The Hartree–Fock weight in trans-HSNO, from energy moments

HSNO is a chain H–S–N–O with dihedral angle τ (0° is cis), with z pointing from S to N and H in the yz plane on the +y side. It has S–H = 1.35 Å, S–N = 1.91 Å, O–N = 1.17 Å, ∠HSN = 90°, ∠ONS = 116° and τ = 180°. Ĥ is the Coulomb Hamiltonian of 14 electrons (18 more are frozen) in 10 orbitals: 9a′² 10a′² 11a′² 2a″² 12a′² 3a″² 13a′² of Hartree–Fock (RHF) in cc-pVDZ, and the lowest 3 of the 4 virtual combinations closest to the STO-3G space. Its rounded integrals define a finite-basis problem, not the continuum one. Energies are in mEh, with totals counted from E(RHF) = −527.326 Eh. The Fock levels are 9a′ −894 (42% on O), 10a′ −718 (52% on O), 11a′ −695 (49% on N), 2a″ −649 (55% on O), 12a′ −543 (63% on S), 3a″ −398 (94% on S), 13a′ −387 (38% on S), 4a″ 140 (58% on N), 14a′ 209 (51% on S) and 15a′ 394. Percentages are uncertified weights of orbitals on atoms and, below, of vectors in excitations i → a of the RHF determinant (only the largest are listed).

ψ is the lowest of 2528 ¹A′ states (in Cs), with energy E₀. Bound w = |⟨Φ|ψ⟩|², for the RHF determinant Φ, from its Lanczos coefficients a_k (diagonal) and b_k, which encode its energy moments, and a sharp floor under the second level. Bounds are rounded outwards. Widths are taken from the printed bounds; other table entries, intermediate steps and diagnostics use unrounded values.

As exceptions, (V/D)², the share of the variance and the share of the slack come from the printed numbers.

The second ¹A′ level (58% 3a″ → 4a″), rounded down, is β = 88. A verified Cholesky factorization of Ĥ − β plus a rank-one term proves that only ψ lies below it (this step needs the whole matrix, and is not timed below). So w is Φ's whole weight below 88. These are the heaviest excitations in ψ, each with the norm V and mean energy D of its part of ĤΦ, and the first-order weight (V/D)² (all uncertified):
excitation | coupling V | energy D | (V/D)² | weight in ψ
2a″² → 4a″² | 177 | 847 | 0.044 | 0.028
13a′² → 14a′² | 99 | 667 | 0.022 | 0.018
3a″ 13a′ → 4a″ 14a′ | 68 | 657 | 0.011 | 0.013
10a′ 2a″ → 4a″ 14a′ | 140 | 1279 | 0.012 | 0.0088
12a′² → 15a′² | 100 | 1281 | 0.0061 | 0.0060

Their V² make up 68% of the variance, b₁² = 331.80². With a₁ = 0, Cantelli's inequality gives w ≥ 88²/(88² + 331.80²) ≈ 0.065. Next, a₂ = 1211.08, so the Ritz values are 605.54 ∓ √(605.54² + 331.80²) = −84.95 and 1296.03. As E₀ is below the first, averaging (Ĥ − 1296.03)² in Φ gives w ≤ (331.80² + 1296.03²)/1380.98² ≈ 0.939 (Gauss). For the other side, the pivots of the Lanczos matrix minus β start from d₁ = −88, with d₂ = 1211.08 − 88 + 331.80²/88 = 2374.1. Closing the chain with a* = β + b₂²/d₂ = 88 + 616.66²/2374.1 = 248.2 makes β an eigenvalue, with the levels −197.9, 88 and 1569.1 (Gauss–Radau) and the lowest eigenvector (1, −0.5963, 0.8245). No spectrum with these moments has less weight below β (Chebyshev–Markov–Stieltjes), so w ≥ 1/(1 + 0.5963² + 0.8245²) ≈ 0.491.

Repeating this for 10 steps (35 ms to find a_k and b_k), the lowest levels also enclose E₀ (Lehmann, Ritz). The last column uses the uncertified w = 0.8887:
k | a_k | b_k | d_k | a* | E₀ ≥ | E₀ ≤ | w ≥ | w ≤ | width/(1 − w)
1 | 0 | 332 | −88 | −1163 | −1251.1 | 0 | 0.065 | 1 | 8.4
2 | 1211 | 617 | 2374 | 248 | −197.9 | −84.9 | 0.491 | 0.939 | 4.0
3 | 2138 | 1106 | 1890 | 735 | −124.7 | −96.7 | 0.744 | 0.917 | 1.6
4 | 2558 | 1235 | 1823 | 925 | −109.2 | −100.3 | 0.837 | 0.906 | 0.62
5 | 3209 | 2029 | 2283 | 1891 | −105.5 | −101.3 | 0.865 | 0.902 | 0.33
6 | 4271 | 2262 | 2380 | 2238 | −104.1 | −101.9 | 0.877 | 0.899 | 0.20
7 | 5488 | 2757 | 3250 | 2427 | −103.4 | −102.2 | 0.883 | 0.897 | 0.13
8 | 4153 | 1991 | 1726 | 2385 | −103.15 | −102.47 | 0.8863 | 0.8944 | 0.073
9 | 4005 | 1874 | 1620 | 2257 | −103.04 | −102.68 | 0.8875 | 0.8925 | 0.045
10 | 3672 | 1729 | 1415 | 2201 | −103.00 | −102.81 | 0.8880 | 0.8909 | 0.026

At k = 3, 84% of the slack is in the lower bound, whose spectrum puts 0.19 at 88. The true second level has 0.013, and the heaviest excited levels have 0.013 at 89 (58% 3a″ → 4a″), 0.0064 at 569 (17% 13a′² → 14a′²) and 0.0079 at 577 (27% 3a″² → 14a′²), uncertified. Lowering β to −7 or −65 would leave w ≥ 0.480 or 0.096. Knowing E₀ = −102.95 would give Eckart's w ≥ 88/190.95 ≈ 0.460, and Gordon's w ≤ 1/(1 + (102.95/331.80)²) ≈ 0.913, and then [0.828, 0.900] at k = 2, [0.872, 0.896] at k = 3 and [0.8839, 0.8927] at k = 4.

Varying S–N, with new orbitals each time:
S–N | b₁ | a₂ | b₂ | β | w ≥ (Cantelli) | w at k = 2 | w later | heaviest excitation
1.70 Å | 312 | 1256 | 587 | 164 | 0.216 | [0.688, 0.948] | [0.9145, 0.9175] at k = 8 | 2.4% 2a″² → 4a″²
1.91 Å | 332 | 1211 | 617 | 88 | 0.065 | [0.491, 0.939] | [0.8875, 0.8925] at k = 9 | 2.8% 2a″² → 4a″²
2.20 Å | 357 | 1192 | 675 | −1 | none | [0.172, 0.930] | [0.8474, 0.8507] at k = 12 | 5.1% 13a′² → 14a′²
2.60 Å | 379 | 1201 | 715 | −82 | none | [0.005, 0.923] | [0.7898, 0.7943] at k = 14 | 11% 13a′² → 14a′²
3.10 Å | 390 | 1195 | 734 | −137 | none | [0, 0.919] | [0.7047, 0.7086] at k = 15 | 18% 13a′² → 14a′²

So w falls at each step from 1.70 Å to 3.10 Å.